The second electron miniband of a GaAs/AlGaAs superlattice with five layers in 15.7 nm

At zero in-plane momentum, an electron's envelope u(z) has H = −(d/dz) p (d/dz) + V, with p = (38.1/m) meV nm² for a relative mass m. These model layers repeat without end:

layer | material | d (nm) | V (meV) | m
1 | Al0.3Ga0.7As | 1.2 | 250 | 0.092
2 | GaAs | 5 | 0 | 0.067
3 | Al0.3Ga0.7As | 3 | 250 | 0.092
4 | GaAs | 3.5 | 0 | 0.067
5 | Al0.1Ga0.9As | 3 | 85 | 0.075

Enclose miniband 2 for all Bloch vectors, in meV.

All bounds are rounded outwards (lower ones down, upper ones up). Widths, gaps and percentages come from the printed bounds.

A free (Neumann) cut lets u jump, so it can only lower the levels. A hard (Dirichlet) one forces u = 0, and can only raise them. Neither leaves any dependence on the Bloch vector. Cutting all five interfaces leaves boxes with levels V + p(jπ/d)², from j = 0 if free and j = 1 if hard. Here p ≈ 414.1, 568.7, 414.1, 568.7, 508.0 and pπ²/d² ≈ 2838, 224.5, 454.1, 458.2, 557.1. Rounded outwards, the free levels start 0, 0, 85 and the hard ones 225, 459, 643.

Cutting through the middles of layers 1 and 3 leaves two wells.

between layers | lowest free levels ≥ | lowest hard levels ≤
1 and 3 | 51.2, 235.9 | 108.4, 439.2
3 and 1 | 70.3, 202.7 | 97.8, 336.6

Sorted, these put miniband 2 in [70.3, 108.4] and miniband 3 above 202.7, which proves a gap between them.

Each level is certified by a count. A layer's solution with end values u and w gives ⟨H − E⟩ = a(u² + w²) − 2buw, where q = √(|E − V|/p), a = pq cot qd and b = pq/sin qd (hyperbolic if E < V). Adding these forms gives an exact Schur complement, a cyclic matrix in which neighbouring interfaces couple by −b (the last by +b if u is antiperiodic). So the levels below E number Σ ⌊qd/π⌋, over layers with E > V, plus that matrix's negative pivots (Wittrick–Williams).

By Floquet theory the bottom of miniband 2 is the second antiperiodic level. At E = 84, with p and q unrounded in the later columns:

layer | E − V | q | qd | a | b
1 | −166 | 0.6331 | 0.760 | 409.09 | 314.02
2 | 84 | 0.3843 | 1.922 | −80.00 | 232.74
3 | −166 | 0.6331 | 1.899 | 274.21 | 80.28
4 | 84 | 0.3843 | 1.345 | 50.16 | 224.24
5 | −1 | 0.0444 | 0.133 | 170.33 | 168.83

From the interface before layer 1, the diagonal is 579.42, 329.09, 194.21, 324.37, 220.49 and the corner entry 168.83. These rounded entries have pivots 579, 159, −147, 368, 0.61, of the same signs as the exact ones, so the count is 0 + 1 = 1 and the bottom is above 84.

The top of miniband 2 is the second periodic level. At E = 100.2:

layer | E − V | q | qd | a | b
1 | −149.8 | 0.6014 | 0.722 | 403.05 | 316.87
2 | 100.2 | 0.4198 | 2.099 | −139.23 | 276.34
3 | −149.8 | 0.6014 | 1.804 | 262.94 | 84.27
4 | 100.2 | 0.4198 | 1.469 | 24.34 | 239.94
5 | 15.2 | 0.1730 | 0.519 | 153.85 | 177.18

From the interface before layer 1, the diagonal is 556.90, 263.82, 123.71, 287.28, 178.19 and the corner entry −177.18. These rounded entries have pivots 557, 83.5, −791, 296, −0.14, of the same signs as the exact ones, so the count is 0 + 2 = 2 and the top is below 100.2.

Bisecting on the same count gives the levels for each choice of cut:

cut at | bottom ≥ | top ≤ | excess over the last row's width | time
every interface | 0 | 459 | 2749% | –
every barrier | 70.3 | 108.4 | 136% | 0.1 s
middle of layer 1 only | 77.3 | 104.0 | 66% | 42 ms on average
middle of layer 2 only | 74 | 216 | 781% | –
middle of layer 3 only | 83.0 | 100.6 | 9.2% | –
middle of layer 4 only | 81 | 194 | 601% | –
middle of layer 5 only | 71.1 | 123.2 | 223% | –
no cut | 84.08 | 100.19 | – | 30 ms

The free cut in layer 1 loses about 6.8 at the bottom. Adding γu² just after it and subtracting γu² just before it changes nothing in the uncut crystal, but makes the bound 83.96 at γ = −1000, 84.08 at γ = −2100 and 84.04 at γ = −4200 meV nm. These γ are chosen from the uncut crystal's edge state, as about half, once and twice its p(du/dz)/u ≈ −2081 there.

With no cut, the bottom is also at most 84.09 and the top at least 100.18, so the width lies in [16.09, 16.11]. Miniband 1 ends in [70.99, 71.00], so the gap below lies in [13.08, 13.10]. Miniband 3 starts in [217.71, 217.72], so the gap above lies in [117.52, 117.54].